NH₃⁹⁺ as two crossed pairs: a lower bound from the local energy of a combination of Slater functions

An electron moves around these fixed nuclei, with positions (x, y, z) in bohr:
  1: charge 7 at (0.002, 0, 0.003)
  2: charge 1 at (−0.198, 0.2, −0.477)
  3: charge 1 at (−0.198, −0.2, −0.477)
  4: charge 1 at (−0.398, 0, 0.003)
E is the ground-state energy. In atomic units, without the constant repulsion between the nuclei, H = −∇²/2 + V, where V is the sum over the nuclei of −(charge)/(distance from the nucleus). Write Δ for ∇².
A variational calculation with many Gaussians gives E ≈ −30.635 (computed). The task is to prove a lower bound without a basis set.

Terms that are alike share a coefficient, and are written as sums:
  Σ is over all the nuclei
  Σ_A is over nucleus 1
  Σ_C is over nucleus 4
  Σ_K is over the pair (1, 4), 0.40 apart
  Σ_L is over the pair (2, 3), 0.40 apart
  Σ_M is over the pairs (1, 2) and (1, 3), 0.56 apart
  Σ_N is over the pairs (2, 4) and (3, 4), 0.56 apart
  Σ_T is over the triple (1, 2, 3)
Inside a sum, a, b and d are the electron's distances from the first, second and third nucleus. So |∇a| = 1 and Δa = 2/a, and c = ∇a·∇b is the cosine of the angle between the directions to the two nuclei. Also r² = x² + y² + z².

For a positive function P, which may have cusps but no kink across a surface, the local energy of φ = P is
  W = Hφ/φ = V − ΔP/(2P).
For any state ψ, integration by parts gives ⟨ψ|H − W|ψ⟩ = ∫|∇ψ − ψ∇φ/φ|²/2 ≥ 0, so E ≥ inf W (Barta's inequality). If P is a linear combination of fixed functions, W ≥ a given bound is one linear constraint on the coefficients for each point, so the best bound comes from linear programs, and needs no integrals. Only a few constraints are active. Adding a multiple of f to P changes W at the rate ((V − W)f − Δf/2)/P. The sum of these rates, weighted by the active constraints' Lagrange multipliers, is the rate at which the best bound starts to change, so it gives the coefficient's sign. The exception is an f that outgrows P far away, as a negative coefficient would then make P negative. Limits are for ε → 0⁺. Where W diverges, the constraint is that its leading coefficient is not negative, and the rates are those of that coefficient. The rates use the printed coefficients. Multipliers and optimized values are only computed. The multipliers add up to 1, apart from those where W diverges, and negligible ones are left out. “Proved” means that P > 0 and W ≥ the bound were verified for all configurations by interval arithmetic on boxes, with 1/r as a coordinate far away, and with each pole bounded through its coefficient. Proved bounds are rounded down, and the gaps and their percentages come from the bounds and E as printed.

Far away, W tends to −k²/2 if P falls off as exp(−kr), so the bound can only approach E if k ≤ √(−2E) ≈ 7.83. Start with equal orbitals on all the nuclei, P = Σ(exp(−6.9a)). At a nucleus, W has a pole with coefficient 6.9/P minus the charge. For one nucleus of each kind:
  nucleus 1: P ≈ 1.106, coefficient −0.761
  nucleus 2: P ≈ 1.106, coefficient 5.239
  nucleus 4: P ≈ 1.106, coefficient 5.239
A negative pole leaves W unbounded below, so this gives no bound.

Each new term comes from a scan of simple ones, with exponents and constants sized from the variational calculation. Every candidate in turn is added, with all the coefficients roughly optimized, and is set aside if that fails or makes them very large. One of the rest is picked by how close its bound comes to the computed E, with a penalty for a long formula. The other candidates shown are sampled afterwards, favouring those that gain, but leaving out any that beat it or nearly tie. Pairs of the candidates shown are tried too, though some may be skipped. A pair is kept only if it looks clearly better than those tried that include the term picked and have no tiny coefficient. The search also tries dropping a term that it added earlier. These tries are reported only when they are adopted.

Round 1. About 140 candidates are tried for a term βf, including these:
  f = Σ_A(exp(−10a)), Δf = Σ_A((100 − 20/a) exp(−10a)).
  f = exp(−10√(0.1 + r²)), Δf = (100r²/(0.1 + r²) + 10r²/((0.1 + r²)√(0.1 + r²)) − 30/√(0.1 + r²)) exp(−10√(0.1 + r²)).
  f = Σ_N(b exp(−6.9a)), Δf = Σ_N((2/b − 13.8b/a + 47.61b − 13.8c) exp(−6.9a)). It outgrows P far away, so β ≥ 0.
  f = Σ_N(b² exp(−6.9a)), Δf = Σ_N((6 − 13.8b²/a + 47.61b² − 27.6bc) exp(−6.9a)). It outgrows P far away, so β ≥ 0.
  f = Σ_A(a exp(−10a)), Δf = Σ_A((2/a − 40 + 100a) exp(−10a)).
  f = Σ_A(exp(−6.9a)/(0.5 + a)), Δf = Σ_A((−13.8/(a(0.5 + a)) + 47.61/(0.5 + a) − 2/(a(0.5 + a)²) + 13.8/(0.5 + a)² + 2/(0.5 + a)³) exp(−6.9a)).
  f = Σ_N((a + b) exp(−3.45a − 3.45b)), Δf = Σ_N((2/a − 6.9(a + b)/a + 2/b − 6.9(a + b)/b − 13.8(1 + c) + 23.805(1 + c)(a + b)) exp(−3.45a − 3.45b)). It outgrows P far away, so β ≥ 0.
With all the coefficients optimized again:
  f | best β | bound
  Σ_A(exp(−10a)) | 1.4 | −41
  exp(−10√(0.1 + r²)) | −2.8 | −47
  Σ_N(b exp(−6.9a)) | no bound
  Σ_N(b² exp(−6.9a)) | no bound
  Σ_A(a exp(−10a)) | −1.3 | −47
  Σ_A(exp(−6.9a)/(0.5 + a)) | 3.8 | −38
  Σ_N((a + b) exp(−3.45a − 3.45b)) | no bound
Keep Σ_A(exp(−6.9a)/(0.5 + a)), so that P = Σ(exp(−6.9a)) + β Σ_A(exp(−6.9a)/(0.5 + a)).
With β = 4, E ≥ −38.4 is proved, which leaves a gap of 7.8 to the computed E.
At the optimum, the active constraint is:
  (1) (−0.15, 0, −0.17), 0.23 from nucleus 1: multiplier 1

Round 2. About 140 candidates are tried for a term γf, including these:
  f = exp(−6.9√(0.03 + r²)), Δf = (47.61r²/(0.03 + r²) + 6.9r²/((0.03 + r²)√(0.03 + r²)) − 20.7/√(0.03 + r²)) exp(−6.9√(0.03 + r²)).
  f = Σ_N((b − a) exp(−6.9b)), Δf = Σ_N((−2/a + 2/b − 13.8(b − a)/b + 13.8(c − 1) + 47.61(b − a)) exp(−6.9b)).
  f = Σ_T(abd exp(−2.3a − 2.3b − 2.3d)). It outgrows P far away, so γ ≥ 0.
  f = Σ_L((a − b) exp(−6.9a) + (b − a) exp(−6.9b)), Δf = Σ_L((2/a − 13.8(a − b)/a − 2/b + 13.8(c − 1) + 47.61(a − b)) exp(−6.9a) + (−2/a + 2/b − 13.8(b − a)/b + 13.8(c − 1) + 47.61(b − a)) exp(−6.9b)).
  f = Σ_A(exp(−6.9a)), Δf = Σ_A((47.61 − 13.8/a) exp(−6.9a)).
With all the coefficients optimized again:
  f | rate at (1) | best γ | bound
  exp(−6.9√(0.03 + r²)) | 1.1 | 12 | −34.1
  Σ_N((b − a) exp(−6.9b)) | 1.4 | 0.66 | −37.5
  Σ_T(abd exp(−2.3a − 2.3b − 2.3d)) | 0.0080 | 44 | −38.2
  Σ_L((a − b) exp(−6.9a) + (b − a) exp(−6.9b)) | 0.39 | 1.7 | −37.8
  Σ_A(exp(−6.9a)) | 0.69 | 19 | −34.0
Keep Σ_A(exp(−6.9a)), so that P = Σ(exp(−6.9a)) + β Σ_A(exp(−6.9a)/(0.5 + a)) + γ Σ_A(exp(−6.9a)).
With γ = 20 and β = 0.8, E ≥ −34.1 is proved, which leaves a gap of 3.5.
At the optimum, the active constraints are:
  (1) (−0.22, 0, −0.09), 0.20 from nucleus 4: multiplier 1
  (2) (0.002 + ε, 0, 0.003), on nucleus 1: the coefficient of 1/ε in W, multiplier 1.8

Round 3. So far k = 6.9. Try other values in P = Σ(exp(−ka)) + β Σ_A(exp(−ka)/(0.5 + a)) + γ Σ_A(exp(−ka)), optimizing the coefficients for each:
  k = 5.6: set aside (meaning that the optimization failed, or made a coefficient far larger)
  k = 6.2: set aside
  k = 6.8: −33.9
  k = 6.9: −34.0
  k = 7.3: −34.8
  k = 7.8: −36.3
Keep k = 6.8, so that P = Σ(exp(−6.8a)) + β Σ_A(exp(−6.8a)/(0.5 + a)) + γ Σ_A(exp(−6.8a)).
With γ = 20 and β = 1.4, E ≥ −34 is proved, which leaves a gap of 3.4.
At the optimum, the active constraints are:
  (1) (−0.22, 0, −0.08), 0.20 from nucleus 4: multiplier 1
  (2) (0.002 + ε, 0, 0.003), on nucleus 1: the coefficient of 1/ε in W, multiplier 1.8

Round 4. About 130 candidates are tried for a term δf, including these:
  f = Σ_K(exp(−6.8b)/(0.5 + a)), Δf = Σ_K((−13.6/(b(0.5 + a)) + 46.24/(0.5 + a) − 2/(a(0.5 + a)²) + 13.6c/(0.5 + a)² + 2/(0.5 + a)³) exp(−6.8b)).
  f = x exp(−6.8√(0.1 + r²))/(0.1 + r²), Δf = (−34x/((0.1 + r²)√(0.1 + r²)) − 10x/(0.1 + r²)² + 46.24r²x/(0.1 + r²)² + 34r²x/((0.1 + r²)²√(0.1 + r²)) + 8r²x/(0.1 + r²)³) exp(−6.8√(0.1 + r²)).
  f = Σ_K(exp(−3.4a − 3.4b)), Δf = Σ_K((−6.8/a − 6.8/b + 23.12(1 + c)) exp(−3.4a − 3.4b)).
  f = Σ_N((a − b) exp(−6.8a)), Δf = Σ_N((2/a − 13.6(a − b)/a − 2/b + 13.6(c − 1) + 46.24(a − b)) exp(−6.8a)).
  f = z exp(−6.8√(0.1 + r²))/(0.1 + r²), Δf = (−34z/((0.1 + r²)√(0.1 + r²)) − 10z/(0.1 + r²)² + 46.24r²z/(0.1 + r²)² + 34r²z/((0.1 + r²)²√(0.1 + r²)) + 8r²z/(0.1 + r²)³) exp(−6.8√(0.1 + r²)).
With all the coefficients optimized again:
  f | rates at (1), (2) | weighted sum | best δ | bound
  Σ_K(exp(−6.8b)/(0.5 + a)) | 1.2, −0.028 | 1.1 | 0.19 | −33.8
  x exp(−6.8√(0.1 + r²))/(0.1 + r²) | −0.75, −0.00068 | −0.75 | −3.8 | −32.7
  Σ_K(exp(−3.4a − 3.4b)) | 1.1, −0.039 | 1.0 | 7.3 | −33.2
  Σ_N((a − b) exp(−6.8a)) | 0.18, −0.0021 | 0.18 | 1.2 | −33.7
  z exp(−6.8√(0.1 + r²))/(0.1 + r²) | −0.27, −0.0010 | −0.27 | −1.7 | −33.6
Keep x exp(−6.8√(0.1 + r²))/(0.1 + r²), so that P = Σ(exp(−6.8a)) + β Σ_A(exp(−6.8a)/(0.5 + a)) + γ Σ_A(exp(−6.8a)) + δx exp(−6.8√(0.1 + r²))/(0.1 + r²).
With δ = −4, γ = 22 and β = 1.6, E ≥ −32.8 is proved, which leaves a gap of 2.2.
At the optimum, the active constraints are:
  (1) (−0.11, 0, −0.3), 0.28 from nuclei 2 and 3: multiplier 0.75
  (2) (0.17, 0, −0.09), 0.19 from nucleus 1: multiplier 0.18
  (3) (−0.03, 0, 0), 0.032 from nucleus 1: multiplier 0.07

Round 5. About 130 candidates are tried for a term ηf, including these:
  f = Σ_L(b² exp(−6.8a) + a² exp(−6.8b)), Δf = Σ_L((6 − 13.6b²/a + 46.24b² − 27.2bc) exp(−6.8a) + (6 − 13.6a²/b + 46.24a² − 27.2ac) exp(−6.8b)). It outgrows P far away, so η ≥ 0.
  f = Σ_M((a − b) exp(−6.8a)), Δf = Σ_M((2/a − 13.6(a − b)/a − 2/b + 13.6(c − 1) + 46.24(a − b)) exp(−6.8a)).
  f = x exp(−10√(0.1 + r²)), Δf = (100r²x/(0.1 + r²) + 10r²x/((0.1 + r²)√(0.1 + r²)) − 50x/√(0.1 + r²)) exp(−10√(0.1 + r²)).
  f = Σ_M(a exp(−6.8b)), Δf = Σ_M((2/a − 13.6a/b + 46.24a − 13.6c) exp(−6.8b)). It outgrows P far away, so η ≥ 0.
  f = x exp(−6.8√(0.03 + r²))/(0.03 + r²), Δf = (−34x/((0.03 + r²)√(0.03 + r²)) − 10x/(0.03 + r²)² + 46.24r²x/(0.03 + r²)² + 34r²x/((0.03 + r²)²√(0.03 + r²)) + 8r²x/(0.03 + r²)³) exp(−6.8√(0.03 + r²)).
With all the coefficients optimized again:
  f | rates at (1), (2), (3) | weighted sum | best η | bound
  Σ_L(b² exp(−6.8a) + a² exp(−6.8b)) | −0.26, −0.024, −0.13 | −0.21 | no gain (meaning under about 1% of what is left to gain)
  Σ_M((a − b) exp(−6.8a)) | 0.83, 0.040, −1.4 | 0.53 | 1.6 | −31.97
  x exp(−10√(0.1 + r²)) | −0.010, 0.027, 0.0067 | −0.0022 | −190 | −32.51
  Σ_M(a exp(−6.8b)) | −0.64, −0.047, −0.094 | −0.50 | no gain
  x exp(−6.8√(0.03 + r²))/(0.03 + r²) | −0.19, 3.3, −0.83 | 0.39 | 0.11 | −32.67
Keep Σ_M((a − b) exp(−6.8a)), so that P = Σ(exp(−6.8a)) + β Σ_A(exp(−6.8a)/(0.5 + a)) + γ Σ_A(exp(−6.8a)) + δx exp(−6.8√(0.1 + r²))/(0.1 + r²) + η Σ_M((a − b) exp(−6.8a)).
With η = 1.6, δ = −2, γ = 17.5 and β = 2.7, E ≥ −32 is proved, which leaves a gap of 1.4.
At the optimum, the active constraints are:
  (1) (0.16, 0, 0), 0.16 from nucleus 1: multiplier 0.35
  (2) (−0.24, 0, −0.04), 0.16 from nucleus 4: multiplier 0.34
  (3) (−0.05, 0, 0.04), 0.064 from nucleus 1: multiplier 0.19
  (4) (−0.18, 0, −0.27), 0.29 from nuclei 2 and 3: multiplier 0.12

Round 6. About 130 candidates are tried for a term ζf, including these:
  f = Σ_M((a + b) exp(−3.4a − 3.4b)), Δf = Σ_M((2/a − 6.8(a + b)/a + 2/b − 6.8(a + b)/b − 13.6(1 + c) + 23.12(1 + c)(a + b)) exp(−3.4a − 3.4b)). It outgrows P far away, so ζ ≥ 0.
  f = Σ_K(ab exp(−3.4a − 3.4b)), Δf = Σ_K((2a/b + 2b/a − 6.8a(2 + c) − 6.8b(2 + c) + 2c + 23.12ab(1 + c)) exp(−3.4a − 3.4b)). It outgrows P far away, so ζ ≥ 0.
  f = Σ_M(exp(−3.4a − 6.8b)), Δf = Σ_M((−6.8/a − 13.6/b + 11.56(5 + 4c)) exp(−3.4a − 6.8b)).
  f = Σ_C(a² exp(−20a)), Δf = Σ_C((6 − 120a + 400a²) exp(−20a)).
  f = Σ_C(exp(−20a)), Δf = Σ_C((400 − 40/a) exp(−20a)).
  f = Σ_N(exp(−1.36a − 5.44b)), Δf = Σ_N((−2.72/a − 10.88/b + 1.8496(17 + 8c)) exp(−1.36a − 5.44b)).
  f = y² exp(−6.8√(0.1 + r²))/(0.1 + r²), Δf = (2/(0.1 + r²) − 47.6y²/((0.1 + r²)√(0.1 + r²)) − 14y²/(0.1 + r²)² + 46.24r²y²/(0.1 + r²)² + 34r²y²/((0.1 + r²)²√(0.1 + r²)) + 8r²y²/(0.1 + r²)³) exp(−6.8√(0.1 + r²)).
With all the coefficients optimized again:
  f | rates at (1), (2), (3), (4) | weighted sum | best ζ | bound
  Σ_M((a + b) exp(−3.4a − 3.4b)) | −0.077, 0.097, −0.55, 0.66 | −0.019 | no gain
  Σ_K(ab exp(−3.4a − 3.4b)) | −0.013, −0.0029, −0.088, 0.049 | −0.016 | no gain
  Σ_M(exp(−3.4a − 6.8b)) | −0.062, −0.043, −0.13, 0.67 | 0.019 | no gain
  Σ_C(a² exp(−20a)) | −0.000075, 0.010, −0.0011, −0.0021 | 0.0029 | 47 | −31.91
  Σ_C(exp(−20a)) | −0.00037, −0.69, −0.015, −0.047 | −0.24 | −0.21 | −31.93
  Σ_N(exp(−1.36a − 5.44b)) | −0.15, 1.5, −0.81, 0.67 | 0.38 | 1.3 | −31.85
  y² exp(−6.8√(0.1 + r²))/(0.1 + r²) | −0.10, −0.090, −0.075, −0.080 | −0.089 | −4.4 | −31.67
Keep y² exp(−6.8√(0.1 + r²))/(0.1 + r²), so that P = Σ(exp(−6.8a)) + β Σ_A(exp(−6.8a)/(0.5 + a)) + γ Σ_A(exp(−6.8a)) + δx exp(−6.8√(0.1 + r²))/(0.1 + r²) + η Σ_M((a − b) exp(−6.8a)) + ζy² exp(−6.8√(0.1 + r²))/(0.1 + r²).
With ζ = −4, η = 1.7, δ = −2, γ = 18.3 and β = 2.77, E ≥ −31.7 is proved, which leaves a gap of 1.1.

So far, P = Σ(exp(−6.8a)) + 2.77 Σ_A(exp(−6.8a)/(0.5 + a)) + 18.3 Σ_A(exp(−6.8a)) − 2x exp(−6.8√(0.1 + r²))/(0.1 + r²) + 1.7 Σ_M((a − b) exp(−6.8a)) − 4y² exp(−6.8√(0.1 + r²))/(0.1 + r²)
gives E ≥ −31.7. The gap is 3.5% of the binding energy, −E.

The search went further. Those steps are left out, as each gained little or was not proved, but they did lead to a better bound. The best one proved is E ≥ −31.55, which leaves a gap of 0.92, and comes from
  P = Σ(exp(−6.8a)) + 4.2 Σ_A(exp(−6.8a)/(0.5 + a)) + 25 Σ_A(exp(−6.8a)) − 2.3x exp(−6.8√(0.1 + r²))/(0.1 + r²) + 2.7 Σ_M((a − b) exp(−6.8a)) − 5y² exp(−6.8√(0.1 + r²))/(0.1 + r²) + 2.3 Σ_K((b² − a²) exp(−10b)).